Raising a lower bound a few operators at a time: 6 electrons in 5 orbitals of cytosine with its H9–N1–C2–N8 dihedral at 90°

Cytosine (C₄H₅N₃O, SMILES Nc1cc[nH]c(=O)n1, with its heavy atoms numbered from the left), turned about its N1–C2 bond so that the dihedral H9–N1–C2–N8 is 90° (from 0°). Bond lengths in Å: C6–O 1.21; C2–N8 1.31. We keep 6 electrons in 5 localized RHF/6-31G orbitals, and freeze the other 52. Filled in the mean field: 1 = sp(N8), 2 = π(C6–O), 3 = π(C2–N8). Empty: 4 = π*(C2–N8), 5 = π*(C6–O).

Let a_p and b_p remove an up and a down electron from orbital p, and E_pq = a_p†a_q + b_p†b_q. Then H = Σ h_pq E_pq + ½ Σ (pq|rs) (E_pq E_rs − δ_qr E_ps) is defined by these rounded integrals, with h_pq = h_qp and (pq|rs) = (qp|rs) = (rs|pq). Any others are set to zero. That can drop small repulsion integrals, apart from their mean field, which we add to h. With that and the rounding, this H is only a model of the active space. Energies are in millihartree.
h11 = −2688, h22 = −2051, h33 = −2370, h44 = −1643, h55 = −1773, h23 = −58, h24 = −48, h25 = −52, h34 = 381, h35 = 119, h45 = −111
(11|11) = 746, (11|22) = 243, (11|33) = 491, (11|44) = 399, (11|55) = 323, (22|22) = 606, (22|33) = 240, (22|44) = 193, (22|55) = 473, (33|33) = 479, (33|44) = 429, (33|55) = 324, (44|44) = 498, (44|55) = 254, (55|55) = 510
(13|13) = 40, (14|14) = 23, (15|15) = 10, (23|23) = 10, (24|24) = 7, (25|25) = 129, (34|34) = 111, (35|35) = 46, (45|45) = 17
(11|23) = −13, (11|24) = 8, (11|25) = 42, (11|34) = −135, (11|35) = −83, (11|45) = 72, (22|23) = 15, (22|24) = 38, (22|25) = −116, (22|34) = −36, (22|35) = 53, (22|45) = −14, (33|23) = −10, (33|24) = −3, (33|25) = 51, (33|34) = −68, (33|35) = −60, (33|45) = 49, (44|23) = −20, (44|24) = −20, (44|25) = 36, (44|34) = 31, (44|35) = −56, (44|45) = 27, (55|23) = 30, (55|24) = 20, (55|25) = 19, (55|34) = −59, (55|35) = 51, (55|45) = 5
(12|13) = −4, (12|14) = 3, (12|15) = 2, (13|14) = −29, (13|15) = −18, (14|15) = 14, (23|25) = 18, (23|34) = −4, (23|35) = 17, (23|45) = −3, (24|25) = −17, (24|34) = −16, (24|35) = 2, (25|34) = −9, (25|35) = 7, (25|45) = 13, (34|35) = 21, (34|45) = −32, (35|45) = −20

E₀ is the lowest energy of this finite-basis H for 6 electrons with total spin 0. ⟨H⟩ is linear in the moments γ_pq = ⟨E_pq⟩ and Γ(pq|rs) = ⟨E_pq E_rs⟩ − δ_qr γ_ps, the spin-free one- and two-electron reduced density matrices (RDMs). As H is real, we can take the state to be real, with γ_pq = γ_qp and Γ(pq|rs) = Γ(rs|pq) = Γ(qp|sr). Minimizing ⟨H⟩ over all values of the moments that meet a chosen set of necessary conditions is a semidefinite program, and gives a lower bound (the variational 2-RDM method, or bootstrap).

Our operators are the excitations E_pq, the triplet excitations M_pq = √6 b_p†a_q, the singlet pairs S_pq = b_q a_p + b_p a_q, the triplet pairs T_pq = √6 a_q a_p, the hole pairs S† and T†, and c_p = √2 a_p and c†. The square roots only clear fractions. Averaging a state over all directions of its spin leaves γ and Γ unchanged, so we always do so, for trial states too. Then γ and Γ determine the averages of our operators' products. Normal ordering gives
⟨E_pq†E_rs⟩ = δ_pr γ_qs + Γ(qp|rs)
⟨M_pq†M_rs⟩ = 3δ_pr γ_qs − Γ(qp|rs) − 2Γ(qs|rp)
⟨S_pq†S_rs⟩ = Γ(pr|qs) + Γ(ps|qr)
⟨T_pq†T_rs⟩ = Γ(pr|qs) − Γ(ps|qr)
For holes, add 2δ_pq w_rs + 2δ_rs w_pq − δ_ps w_rq − δ_rq w_ps to each Γ(pq|rs), where w = δ − γ.

The N-representability conditions that we impose are:
- Sum rules, two for the number of electrons and one for the total spin: Σ γ_pp = 6, Σ_r Γ(pq|rr) = 5γ_pq and Σ_r Γ(pr|rq) = −γ_pq.
- Box bounds: 0 ≤ γ_pp ≤ 2, 0 ≤ Γ(pp|qq) ≤ 4, and any other γ is within ±1 and Γ within ±2.
- ⟨A†A⟩ ≥ 0 for each single operator A above.
- The square O†O has ⟨O†O⟩ ≥ 0 for every real combination O of the operators in a chosen basis, so that their moment matrix ⟨A†B⟩ is positive semidefinite. It has a block for each type of operator, and the constant 1 counts as type E. Complete blocks give the P (S, T), Q (S†, T†) and G (E, M) conditions.

This H is small enough to diagonalize, so we do that first. To make a trial state, we take the main kets of the exact lowest state, and optimize and round their amplitudes. This trial state, which we don't normalize, gives an upper bound. In its kets, pq creates the singlet pair a_p†b_q† + a_q†b_p†, and pp creates a_p†b_p†.
ψ = 200|11 22 33⟩ − 28|11 33 55⟩ − 25|11 22 44⟩ + 8|11 25 33⟩ + 6|11 22 34⟩ − 6|11 22 55⟩ − 6|11 23 44⟩ + 6|11 33 45⟩ − 4|11 22 45⟩ − 4|11 24 33⟩ + 4|11 44 55⟩ − 3|22 33 44⟩ − 2|11 22 35⟩ − 2|11 24 35⟩ − 2|11 33 44⟩ − 2|22 33 45⟩ − |11 34 55⟩ + |11 35 44⟩
Its energy is U ≈ −8627.679, and its correlation energy, counted from its first ket, is 37. The orbitals hold 2.00, 1.95, 1.96, 0.04 and 0.05 electrons. By the gap we mean U minus the lower bound, and by a gain or loss a rise or fall of the lower bound. We also solve with complete blocks beforehand, and use that bound and E₀ to judge our progress and decide when to stop.

We start with the operators that come nearest to annihilating ψ, those whose ⟨A†A⟩ in ψ is under 0.3 times its average over all states with this number and spin:
Block E: all but the constant, E11, E22, E33, E41, E42, E43, E51, E52 and E53
Block M: all but M41, M42, M43, M51, M52 and M53
Block S: all but S11, S12, S13, S22, S23 and S33
Block S†: all but S44†, S45† and S55†
Block T: all but T12, T13 and T23
Block T†: all but T45†
Block c: c4, c5
Block c†: c1†, c2†, c3†
The bound is then −9593.

At each step we look for single operators or small groups that would rule out the current minimizer, and shortlist them, mainly by cheap estimates that use ψ. We try each candidate by solving again, and keep the one that raises the bound most per operator. Those that we show or work through are picked afterwards: the winner, and a sample that favours large gains and violations. Choices are made before rounding, and ties or very near ties are broken arbitrarily. Gains, losses and computed bounds follow from the rounded gaps, so a very small gain or loss shows as zero. Moments, matrix entries, weights and other diagnostics are each rounded from unrounded values, so they can disagree in the last digits, or show as zero when small. Numbers are computed in floating point unless they are called proved. Proved bounds are rounded outwards, and the windows between them come from the printed numbers, as do percentages. By the minimizer we mean the optimal moments, taken near their analytic centre if they aren't unique.

The dual solution is a certificate: it writes ⟨H⟩ as the bound plus nonnegative terms, such as weighted squares. A term's slack is its value in ψ, so the slacks add up to the gap and show where the bound, or ψ, falls short. In a tight certificate, an operator's square can therefore have a large weight only if the operator nearly annihilates ψ. A certificate's split into squares isn't unique, so squares that we quote in different places can come from different splits. In tables, O combines the new operators, and perhaps some already in the basis, so that its square has a negative average at the minimizer.

Step 1. The gap is 965. We try 38 candidates, and show 8.
The off-diagonal moments that lower the minimizer's energy most, relative to ψ, are Γ(11|35) = 2 (−0.04 in ψ; coefficient −166 in ⟨H⟩, counting every term with this moment), Γ(25|25) = −2 (−0.27 in ψ; coefficient 129 in ⟨H⟩) and Γ(22|25) = 1 (0.08 in ψ; coefficient −232 in ⟨H⟩).
add | O | ⟨O†O⟩ | in ψ | gain
1 | E24 − E25 + 1 | −3.0 | 0.88 | 6
E43 | E24 + E25 − E43 | −6.0 | 1.8 | 378
E52 | E24 − E25 − E52 | −6.0 | 1.4 | 354
M43 | M24 − M34 + M43 | −18 | 4.2 | 355
M52 | M24 − M25 + M52 | −18 | 4.0 | 335
M53 | M25 + M34 − M53 | −18 | 5.8 | 219
S33 | S33 + S44 + S45 | −12 | 2.9 | 379
S55† | S11† + S22† + S55† | −12 | 2.9 | 378
We keep S33, which takes a singlet pair from π(C2–N8). To see why S44 and S33 go together, note that S44|11 22 44⟩ = S33|11 22 33⟩. These kets have amplitudes −25 and 200 in ψ, so they cancel in S44 + 0.12 S33. Its square averages to 0.0088 in ψ, against 0.069 for S44 alone. The new certificate has S33 in the square of S44 + 0.41 S55 + 0.38 S45 + 0.18 S33 + …, with weight 150, and its cross terms with S33 supply all of the coefficient 111 of Γ(34|34) in ⟨H⟩.

Step 2. The gap is 586. We try 31 candidates, and show 9.
Terms with most slack, taking at most one from each block: 129(2 + Γ(25|25)) has 223; 34(2 − Γ(24|25)) has 66.
Off the diagonal, the energy is lowered most by Γ(25|25) = −2 (−0.27 in ψ; coefficient 129 in ⟨H⟩), Γ(22|25) = 1.00 (0.08 in ψ; coefficient −232 in ⟨H⟩), γ25 = 1.00 (0.06 in ψ; coefficient −104 in ⟨H⟩) and Γ(22|24) = −1.00 (−0.04 in ψ; coefficient 76 in ⟨H⟩).
The minimizer has Γ(24|24) = −2 (−0.02 in ψ; coefficient 7 in ⟨H⟩), Γ(14|14) = −2 (−0.03 in ψ; coefficient 23 in ⟨H⟩), γ11 = 1.99, γ22 = 1.97, γ44 = 0.04, Γ(11|11) = 1.98, Γ(12|12) = 0.00, Γ(22|22) = 1.94 and Γ(44|44) = 0.04. For O = S11† + S22† + S44†,
⟨O†O⟩ = [4 − 4γ11 + 2Γ(11|11)] + [4 − 4γ22 + 2Γ(22|22)] + [4 − 4γ44 + 2Γ(44|44)] + 4Γ(12|12) + 4Γ(14|14) + 4Γ(24|24) = 0.00 + 0.00 + 3.92 + 0.00 − 8.00 − 8.00 = −12.08, against 3.8 in ψ.
Adding S44† would constrain Γ(24|34), Γ(14|14) and Γ(24|24), whose box-bound terms have slack 62 + 45 + 14 = 121. It gains 126.
Other candidates:
add | O | ⟨O†O⟩ | in ψ | gain
E41 | E15 + 0.6 E41 | −1.7 | 0.68 | 95
E52 | E24 − E35 − E52 | −6.0 | 1.8 | 337
M42 | M24 − M25 − M42 | −18 | 5.5 | 153
M51 | M15 − 0.6 M51 | −5.1 | 2.1 | 72
M52 | M24 − M35 + M52 | −18 | 5.5 | 316
S22 | S22 − S45 + S55 | −12 | 2.7 | 309
S55† | S11† + S22† + S55† | −12 | 2.9 | 281
c2 | c5 − 0.4 c2 | −0.46 | 0.31 | 3
We keep E52, which moves an electron from π(C6–O) to π*(C6–O).

Step 3. The gap is 248.8. We try 24 candidates, and show 13.
Slack in each block or other part of the certificate, leaving out any that rounds to zero: box bounds 205, E 17, M 7, S 10, S† 9, T† 1.
Terms with most slack: 32(2 − Γ(24|34)) has 62; 28(2 + Γ(14|15)) has 55; 23(2 + Γ(14|14)) has 45.
(a) The minimizer has Γ(14|15) = −2 (−0.02 in ψ; coefficient 28 in ⟨H⟩), γ11 = 1.96, γ55 = 0.15, Γ(14|41) = −0.08 and Γ(15|51) = −0.13. For O = E15 + 0.6 E41,
⟨O†O⟩ = [γ55 + Γ(15|51)] + 0.36[γ11 + Γ(14|41)] + 1.2Γ(14|15) = 0.02 + 0.68 − 2.40 = −1.70, against 0.68 in ψ.
Adding E41 would constrain Γ(14|15) and Γ(14|14), whose box-bound terms have slack 55 + 45 = 100. It gains 90.2.
(b) The minimizer has Γ(24|35) = −2 (−0.04 in ψ; coefficient 4 in ⟨H⟩), Γ(22|33) = 3.63, Γ(23|32) = −1.78, Γ(25|34) = −0.04, Γ(44|55) = 0.08 and Γ(45|54) = −0.04. For O = T45 + 0.3 T23,
⟨O†O⟩ = [Γ(44|55) − Γ(45|54)] + 0.09[Γ(22|33) − Γ(23|32)] + 0.6[Γ(24|35) − Γ(25|34)] = 0.12 + 0.49 − 1.18 = −0.57, against 0.49 in ψ.
Adding T23 would constrain Γ(24|35), whose box-bound term has slack 8. It gains 4.7.
(c) The minimizer has Γ(24|24) = −2 (−0.02 in ψ; coefficient 7 in ⟨H⟩) and Γ(14|14) = −2 (−0.03 in ψ; coefficient 23 in ⟨H⟩). For A = S11†, B = S22† and C = S44†,
⟨A†A⟩ = 4 − 4γ11 + 2Γ(11|11) = 0
⟨A†B⟩ = 2Γ(12|12) = 0.00, ⟨B†B⟩ = 4 − 4γ22 + 2Γ(22|22) = 0.06
⟨A†C⟩ = 2Γ(14|14) = −4, ⟨B†C⟩ = 2Γ(24|24) = −4, ⟨C†C⟩ = 4 − 4γ44 + 2Γ(44|44) = 3.69
So O = A + B + C has ⟨O†O⟩ = −12, against 3.8 in ψ.
Adding S44† would constrain Γ(24|34), Γ(14|14) and Γ(24|24), whose box-bound terms have slack 62 + 45 + 14 = 121. It gains 128.8.
Gains from other candidates: E51 → 66.4; M41 → 93.6; M41 and M51 → 113.5; M42 → 77.9; M43 → 69.3; M51 → 66.8; M52 → 19.1; S11 → 118.1; S22 → 35.1; S45† → 66.5.
We keep S44†, which puts a singlet pair into π*(C2–N8). Note that S33†|11 22 44⟩ = S44†|11 22 33⟩. These kets have amplitudes −25 and 200 in ψ, so they cancel in S33† + 0.12 S44†. Its square averages to 0.0069 in ψ, against 0.068 for S33† alone. The new certificate has S44† in the square of S33† − 0.6 S23† + 0.43 S11† + 0.2 S44† + …, with weight 65, and its cross terms with S44† supply all of the coefficient −32 of Γ(24|34) in ⟨H⟩.

Step 4. The gap is 120.0. We try 22 candidates, and show 8.
(a) The minimizer has Γ(14|15) = −2 (−0.02 in ψ; coefficient 28 in ⟨H⟩), Γ(11|11) = 1.92, Γ(44|55) = 0.08 and Γ(45|54) = 0.00. For O = S45 + 0.6 S11,
⟨O†O⟩ = [Γ(44|55) + Γ(45|54)] + 0.72Γ(11|11) + 2.4Γ(14|15) = 0.08 + 1.38 − 4.80 = −3.34, against 1.4 in ψ.
Adding S11 would constrain Γ(14|15) and Γ(15|15), whose box-bound terms have slack 55 + 20 = 75. It gains 73.2.
(b) The minimizer has Γ(15|15) = −2 (0.00 in ψ; coefficient 10 in ⟨H⟩), γ11 = 1.96, γ55 = 0.14, Γ(11|55) = 0.27 and Γ(15|51) = −0.14. For O = M15 − 0.6 M51,
⟨O†O⟩ = [3γ55 − 2Γ(11|55) − Γ(15|51)] + 0.36[3γ11 − 2Γ(11|55) − Γ(15|51)] + 3.6Γ(15|15) = 0.02 + 1.97 − 7.20 = −5.21, against 2.1 in ψ.
Adding M51 would constrain Γ(14|15) and Γ(15|15), whose box-bound terms have slack 55 + 20 = 75. It gains 67.1.
(c) The minimizer has Γ(24|35) = −2 (−0.04 in ψ; coefficient 4 in ⟨H⟩), γ33 = 1.94, Γ(22|55) = 0.06, Γ(25|34) = 0.04, Γ(25|52) = 0.05, Γ(33|44) = 0.11 and Γ(34|43) = −0.05. For O = M25 − 0.5 M43,
⟨O†O⟩ = [3γ55 − 2Γ(22|55) − Γ(25|52)] + 0.25[3γ33 − 2Γ(33|44) − Γ(34|43)] + [2Γ(24|35) + Γ(25|34)] = 0.25 + 1.41 − 3.96 = −2.30, against 1.5 in ψ.
Adding M43 would constrain Γ(24|35), whose box-bound term has slack 8. It gains 7.9.
Gains from other candidates: E51 → 66.7; S22 → 18.2; S45† → 65.8; T23 → 5.1; T45† → 5.5.
We keep S11, which takes a singlet pair from sp(N8).

If a square averages to −v at the minimizer, forcing it up to zero should raise the bound by about kv²/2, where k is its stiffness. A new operator often gains more than that, since it allows other squares too. One extra solve gives the stiffness of every square: 1/k = gᵀ(∇²Φ)⁻¹g, where g is the gradient of that average with respect to the independent moments, and Φ = −μ Σ log det is the interior-point solver's barrier, summed over the blocks and scalar inequalities, at the central path's point with μ = gap/200. These estimates can be a poor guide, so we leave them out at steps where box bounds account for much of the gap, and out of a step's table, or its set of worked examples, if that has an estimate far above the gap.

Step 5. The gap is 46.8. We try 21 candidates, and show 9.
Slack by part: box bounds 7.8, E 16.9, M 5.2, S 8.7, S† 7.3, T† 0.9.
Terms with most slack: the square of E25 + 0.35 E52 − 0.26 E24 − 0.14 E34 + … with weight 184 has 16; 4.0(2 + Γ(24|35)) has 8; the square of S55 + 0.92 S44 + 0.8 S45 + 0.32 S33 + … with weight 38 has 6.
Off the diagonal, the energy is lowered most by Γ(25|25) = −0.59 (−0.27 in ψ; coefficient 129 in ⟨H⟩), γ34 = 0.020 (0.051 in ψ; coefficient 762 in ⟨H⟩), Γ(35|35) = −0.33 (−0.06 in ψ; coefficient 46 in ⟨H⟩) and Γ(11|35) = 0.03 (−0.04 in ψ; coefficient −166 in ⟨H⟩).
The minimizer has Γ(25|25) = −0.59 (−0.27 in ψ; coefficient 129 in ⟨H⟩), Γ(22|22) = 1.70 and Γ(55|55) = 0.06. For O = S55 + 0.3 S22,
⟨O†O⟩ = 2Γ(55|55) + 0.18Γ(22|22) + 1.2Γ(25|25) = 0.12 + 0.31 − 0.71 = −0.28, against 0.10 in ψ.
Adding S22 would give the enlarged matrix the lowest eigenvalue −0.40, whose eigenvector's square has stiffness 170, which suggests a gain of 14. It gains 19.1.
Other candidates:
add | lowest eigenvector of the enlarged matrix | eigenvalue −v | eigenvector's square in ψ | k | kv²/2 | gain
E42 | 0.8 E35 + 0.5 E42 − 0.09 E25 − 0.07 E34 + … | −1.3 | 0.54 | 78 | 66 | 9.6
M43 | 0.9 M25 − 0.5 M43 + 0.2 M34 − 0.1 M24 + … | −1.9 | 1.2 | 20 | 36 | 7.3
M52 | 0.8 M34 − 0.5 M52 + 0.3 M25 − 0.1 M24 + … | −2.3 | 1.2 | 19 | 50 | 14.7
S23 | 0.8 S45 + 0.5 S23 − 0.1 S44 + 0.07 S11 + … | −1.2 | 0.56 | 37 | 27 | 8.6
S45† | 0.8 S23† + 0.5 S45† + 0.2 S11† − 0.2 S22† + … | −1.3 | 0.53 | 35 | 30 | 12.6
S55† | 0.8 S22† + 0.5 S33† + 0.3 S55† + 0.06 S44† + … | −0.44 | 0.15 | 170 | 16 | 21.7
T23 | 0.9 T45 + 0.3 T23 − 0.04 T35 + 0.04 T24 + … | −0.60 | 0.57 | 68 | 12 | 5.0
T45† | 0.9 T23† + 0.3 T45† − 0.05 T35† + 0.03 T24† + … | −0.62 | 0.59 | 67 | 13 | 5.5
We keep S55†, which puts a singlet pair into π*(C6–O). Note that S22†|11 33 55⟩ = S55†|11 22 33⟩. These kets have amplitudes −28 and 200 in ψ, so they cancel in S22† + 0.14 S55†. Its square averages to 0.0077 in ψ, against 0.084 for S22† alone. The new certificate has S55† in the square of S22† + 0.28 S33† + 0.19 S55† − 0.11 S34† + …, with weight 120, and its cross terms with S55† supply 91 of the coefficient 129 of Γ(25|25) in ⟨H⟩.

Step 6. The gap is 25.07. We try 20 candidates, and show 8.
Slack by part: box bounds 7.8, E 5.7, M 4.2, S 3.7, S† 3.0, T† 0.7.
Off the diagonal, the energy is lowered most by Γ(22|25) = 0.16 (0.08 in ψ; coefficient −232 in ⟨H⟩), γ34 = 0.038 (0.051 in ψ; coefficient 762 in ⟨H⟩) and Γ(25|25) = −0.34 (−0.27 in ψ; coefficient 129 in ⟨H⟩).
The minimizer has Γ(24|35) = −2 (−0.04 in ψ; coefficient 4 in ⟨H⟩), γ22 = 1.92, γ55 = 0.07, Γ(22|44) = 0.10, Γ(24|42) = −0.03, Γ(25|34) = 0.15, Γ(33|55) = 0.11 and Γ(35|53) = −0.04. For O = M35 − 0.3 M42,
⟨O†O⟩ = [3γ55 − 2Γ(33|55) − Γ(35|53)] + 0.09[3γ22 − 2Γ(22|44) − Γ(24|42)] + 0.6[Γ(24|35) + 2Γ(25|34)] = 0.03 + 0.50 − 1.02 = −0.49, against 0.53 in ψ.
Adding M42 gains 6.52.
Other candidates:
add | O | ⟨O†O⟩ | in ψ | gain
E42 | E35 + 0.6 E42 | −1.7 | 0.65 | 8.27
M43 | M25 − 0.5 M43 | −2.2 | 1.5 | 7.87
M52 | M34 − 0.5 M52 | −2.3 | 1.5 | 8.77
S23 | S45 + 0.6 S23 | −1.5 | 0.67 | 7.18
S45† | S23† + 0.6 S45† | −1.5 | 0.67 | 12.81
T23 | T45 + 0.3 T23 | −0.70 | 0.49 | 5.65
T45† | T23† + 0.3 T45† | −0.73 | 0.49 | 6.06
We keep S45†, which puts a singlet pair into π*(C2–N8) and π*(C6–O).

Step 7. The gap is 12.26. We try 20 candidates, and show 9.
Slack by part: E 3.1, M 4.4, S 1.6, S† 2.4, T† 0.8.
Terms with most slack: the square of M45 + 0.56 M54 − 0.51 M32 + 0.39 M35 + … with weight 24 has 3.7; the square of E25 − 0.82 E34 − 0.31 E24 + 0.3 E52 + … with weight 44 has 3.0.
(a) The minimizer has Γ(24|35) = −0.38 (−0.04 in ψ; coefficient 4 in ⟨H⟩). For A = M25, B = M34, C = M43 and D = M52,
⟨A†A⟩ = 3γ55 − 2Γ(22|55) − Γ(25|52) = 0.16
⟨A†B⟩ = −2Γ(23|45) − Γ(25|43) = −0.02, ⟨B†B⟩ = 3γ44 − 2Γ(33|44) − Γ(34|43) = 0.17
⟨A†C⟩ = −2Γ(24|35) − Γ(25|34) = 0.48, ⟨B†C⟩ = −3Γ(34|34) = 0.82, ⟨C†C⟩ = 3γ33 − 2Γ(33|44) − Γ(34|43) = 5.76
⟨A†D⟩ = −3Γ(25|25) = 0.94, ⟨B†D⟩ = −2Γ(24|35) − Γ(25|34) = 0.48, ⟨C†D⟩ = −2Γ(23|45) − Γ(25|43) = −0.02, ⟨D†D⟩ = 3γ22 − 2Γ(22|55) − Γ(25|52) = 5.79
So O = A + 0.9B − 0.2C − 0.2D has ⟨O†O⟩ = −0.31, against 0.073 in ψ.
Adding M43 and M52 would give eigenvalue −0.18 and stiffness 95, so we expect 1.5. They gain 2.08, and separately they gain 1.16 and 0.81.
(b) The minimizer has Γ(24|35) = −0.38 (−0.04 in ψ; coefficient 4 in ⟨H⟩) and Γ(25|34) = 0.28 (0.02 in ψ; coefficient −18 in ⟨H⟩). For A = T23† and B = T45†,
⟨A†A⟩ = 6 − 3γ22 − 3γ33 + Γ(22|33) − Γ(23|32) = 0.049
⟨A†B⟩ = Γ(24|35) − Γ(25|34) = −0.67, ⟨B†B⟩ = 6 − 3γ44 − 3γ55 + Γ(44|55) − Γ(45|54) = 5.67
So O = A + 0.1B has ⟨O†O⟩ = −0.028, against 0.049 in ψ.
Adding T45† would give eigenvalue −0.039 and stiffness 410, so we expect 0.31. It gains 0.55.
Gains from other candidates: the constant → 0.73; E11 → 0.68; E22 → 0.83; E43 → 2.77; E53 → 2.51; M42 → 0.31; S22 → 3.65.
We keep S22, which takes a singlet pair from π(C6–O). Note that S55|11 33 55⟩ = S22|11 22 33⟩. These kets have amplitudes −28 and 200 in ψ, so they cancel in S55 + 0.14 S22. Its square averages to 0.0036 in ψ, against 0.080 for S55 alone. The new certificate has S22 in the square of S55 − 0.33 S25 + 0.32 S35 + 0.16 S22 + …, with weight 81, and its cross terms with S22 supply 54 of the coefficient 129 of Γ(25|25) in ⟨H⟩.

Step 8. The gap is 8.61. We try 20 candidates, and show 8.
Terms with most slack: the square of E34 − 0.67 E25 − 0.43 E35 − 0.27 E52 + … with weight 41 has 3.2; the square of M22 + 0.76 M44 + 0.69 M33 + 0.59 M45 + … with weight 17 has 1.2.
(a) The minimizer has Γ(24|35) = −0.43 (−0.04 in ψ; coefficient 4 in ⟨H⟩). For A = M25, B = M52 and C = M43,
⟨A†A⟩ = 3γ55 − 2Γ(22|55) − Γ(25|52) = 0.139
⟨A†B⟩ = −3Γ(25|25) = 0.83, ⟨B†B⟩ = 3γ22 − 2Γ(22|55) − Γ(25|52) = 5.83
⟨A†C⟩ = −2Γ(24|35) − Γ(25|34) = 0.54, ⟨B†C⟩ = −2Γ(23|45) − Γ(25|43) = 0.01, ⟨C†C⟩ = 3γ33 − 2Γ(33|44) − Γ(34|43) = 5.81
So O = A − 0.14B − 0.1C has ⟨O†O⟩ = −0.029, against 0.054 in ψ.
Adding M43 and M52 would give eigenvalue −0.18 and stiffness 96, so we expect 1.6. They gain 2.02, and separately they gain 1.08 and 0.50.
(b) The minimizer has Γ(25|34) = 0.31 (0.02 in ψ; coefficient −18 in ⟨H⟩). For A = E25, B = E34, C = E43 and D = E52,
⟨A†A⟩ = γ55 + Γ(25|52) = 0.05
⟨A†B⟩ = Γ(25|43) = −0.041, ⟨B†B⟩ = γ44 + Γ(34|43) = 0.06
⟨A†C⟩ = Γ(25|34) = 0.31, ⟨B†C⟩ = Γ(34|34) = −0.27, ⟨C†C⟩ = γ33 + Γ(34|43) = 1.95
⟨A†D⟩ = Γ(25|25) = −0.28, ⟨B†D⟩ = Γ(25|34) = 0.31, ⟨C†D⟩ = Γ(25|43) = −0.04, ⟨D†D⟩ = γ22 + Γ(25|52) = 1.95
So O = A − 0.9B − 0.3C + 0.3D has ⟨O†O⟩ = −0.14, against 0.11 in ψ.
Adding E43 would give eigenvalue −0.077 and stiffness 1600, so we expect 4.7. It gains 3.06.
Gains from other candidates: E42 → 1.90; M43 → 1.08; M52 → 0.50; M53 → 0.32; T23 → 0.36; T45† → 0.41.
We keep E43, which moves an electron from π(C2–N8) to π*(C2–N8). Note that E34|11 22 44⟩ = E43|11 22 33⟩. These kets have amplitudes −25 and 200 in ψ, so they cancel in E34 + 0.12 E43. Its square averages to 0.0065 in ψ, against 0.037 for E34 alone. The new certificate has E43 in the square of E34 − 0.67 E25 − 0.29 E24 + 0.18 E43 + …, with weight 46, and its cross terms with E43 supply −11 of the coefficient −18 of Γ(25|34) in ⟨H⟩.

Step 9. The gap is 5.55. We try 22 candidates, and show 8.
Terms with most slack: the square of M33 + 0.59 M22 + 0.56 M44 + 0.51 M45 + … with weight 25 has 1.2; the square of S23† − 0.79 S34† + 0.79 S11† + 0.78 S33† + … with weight 31 has 1.0; the square of T34† − 0.42 T25† − 0.19 T35† + 0.15 T24† + … with weight 51 has 0.7.
Off the diagonal, the energy is lowered most by γ34 = 0.044 (0.051 in ψ; coefficient 762 in ⟨H⟩), Γ(22|24) = −0.066 (−0.036 in ψ; coefficient 76 in ⟨H⟩), Γ(25|33) = 0.110 (0.129 in ψ; coefficient 102 in ⟨H⟩) and Γ(25|34) = 0.11 (0.02 in ψ; coefficient −18 in ⟨H⟩).
add | eigenvector | −v | in ψ | k | kv²/2 | gain
1 | 0.5 E25 + 0.5 E35 + 0.5 E34 − 0.07 + … | −0.0040 | 0.0030 | 6300 | 0.05 | 0.10
E42 | E35 − 0.2 E24 + 0.1 E42 − 0.1 E44 + … | −0.014 | 0.028 | 1500 | 0.15 | 0.28
E53 | 0.7 E24 + 0.5 E25 + 0.4 E35 + 0.1 E53 + … | −0.015 | 0.024 | 2200 | 0.25 | 0.47
M43 | 0.6 M34 + 0.4 M25 + 0.4 M22 − 0.1 M43 + … | −0.043 | 0.026 | 680 | 0.63 | 0.77
M43, M52 | 0.6 M34 + 0.6 M25 − 0.3 M24 + 0.2 M35 + … | −0.13 | 0.033 | 170 | 1.4 | 1.44
M43, M52, M53 | 0.6 M34 + 0.6 M25 + 0.3 M35 − 0.3 M24 + … | −0.15 | 0.038 | 150 | 1.7 | 2.08
M52 | 0.7 M25 + 0.4 M34 − 0.3 M44 − 0.1 M52 + … | −0.040 | 0.032 | 580 | 0.46 | 0.69
S23 | 0.7 S44 − 0.6 S55 − 0.2 S45 − 0.1 S23 + … | −0.011 | 0.014 | 1700 | 0.10 | 0.28
We keep M43, which moves an electron from π(C2–N8) to π*(C2–N8) and flips its spin.

Step 10. The gap is 4.78. We try 18 candidates, and show 6.
add | eigenvector | −v | in ψ | k | kv²/2 | gain
E11 | 0.6 E35 + 0.5 E25 + 0.5 E34 − 0.03 E11 + … | −0.0023 | 0.0026 | 7500 | 0.02 | 0.05
E22, E42, E53 | 0.8 E35 + 0.5 E24 − 0.1 E45 − 0.1 E44 + … | −0.019 | 0.018 | 1800 | 0.32 | 0.49
E33 | 0.6 E35 + 0.5 E25 + 0.4 E34 − 0.03 E33 + … | −0.0024 | 0.0027 | 7500 | 0.02 | 0.05
M52 | 0.6 M34 + 0.6 M25 − 0.3 M24 − 0.1 M52 + … | −0.065 | 0.023 | 280 | 0.59 | 0.67
M53 | 0.5 M34 + 0.4 M35 + 0.3 M54 − 0.06 M53 + … | −0.020 | 0.025 | 3400 | 0.68 | 0.75
T45† | T34† + 0.2 T23† − 0.05 T24† + 0.03 T45† + … | −0.0032 | 0.010 | 7600 | 0.04 | 0.10
We keep M53, which moves an electron from π(C2–N8) to π*(C6–O) and flips its spin.

Steps 11 to 13, showing only what we keep:
step | gap | add | O | ⟨O†O⟩ | in ψ | gain
11 | 4.03 | M52 | M25 + M34 − 0.2 M43 − 0.2 M52 | −0.071 | 0.064 | 0.56
12 | 3.47 | S23 | S44 + 0.13 S33 − 0.1 S23 | −0.0035 | 0.0051 | 0.24
13 | 3.23 | E22, E33, E53 | E35 + 0.54 E22 − 0.53 E33 − 0.5 E44 + 0.5 E55 + 0.06 E53 | −0.0064 | 0.011 | 0.55

With 15 operators added, the bound is −8630.363 and the gap is 2.684. We stop here, because little is left to gain in this way.

To judge what completing one block would gain, we can add up kv²/2 over the negative eigenvectors that it would have at the last minimizer:
block | lowest eigenvalue | Σ kv²/2 | gain
E | −0.0010 | 0.046 | 0.123
M | −0.0056 | 0.091 | 0.149
S | 0 | 0 | 0.000
T | 0.0026 | 0 | 0.000
T† | −0.00064 | 0.009 | 0.020
Completing every block, which gives all of P, Q and G, would leave a gap of 2.418. Adding the T1 and T2 conditions as well, ⟨O†O + OO†⟩ ≥ 0 for every cubic O, would leave 0.354.

Call an orbital full if it holds over 1.5 electrons in ψ, empty if under 0.5, and otherwise half-full. This is what the bound loses when a whole class of operators is taken out of the basis, leaving aside the constant and any linear operators:
block | takes electrons from | puts them into | operators | loss
E | full | full | 8 | 0.55
E | empty | full | 6 | 7.31
E | full | empty | 3 | 6.55
E | empty | empty | 4 | 0.51
M | full | full | 9 | 0.44
M | empty | full | 6 | 1.69
M | full | empty | 3 | 1.58
M | empty | empty | 4 | 0.39
S | full, full | – | 4 | 1.57
S | empty, full | – | 6 | 0.55
S | empty, empty | – | 3 | 1.73
S† | – | full, full | 6 | 18.86
S† | – | empty, full | 6 | 4.01
S† | – | empty, empty | 3 | 5.82
T | empty, full | – | 6 | 0.000
T | empty, empty | – | 1 | 0.000
T† | – | full, full | 3 | 0.115
T† | – | empty, full | 6 | 0.41

The sum-of-squares certificate for the conditions that we chose, rounded to rational numbers and verified in exact arithmetic, proves E₀ ≥ −8630.363. These are some of its main squares:
weight | operator | slack
108 | S55 − 0.22 S25 − 0.18 S45 + 0.16 S22 + … | 0.21
81 | S22† + 0.32 S23† + 0.24 S35† + 0.15 S55† + … | 0.09
74 | S33† − 0.39 S23† + 0.3 S34† + 0.15 S44† + … | 0.10
72 | E34 + 0.59 E35 − 0.32 E25 − 0.26 E33 + … | 0.18
63 | S44 + 0.46 S34 + 0.3 S45 − 0.12 S24 + … | 0.06
23 | E35 + 0.88 E22 − 0.87 E33 + 0.84 E55 + … | 0.28
Since S55 takes an electron from the nearly empty π*(C6–O), it nearly annihilates ψ, and its square averages to only 0.080 there.

With the trial state, we have proved −8630.363 ≤ E₀ ≤ −8627.678, a window of 2.685, or 7.3% of ψ's correlation energy. Our earlier diagonalization gave E₀ ≈ −8628.032, so the lower bound is off by 2.331 and the upper by 0.354.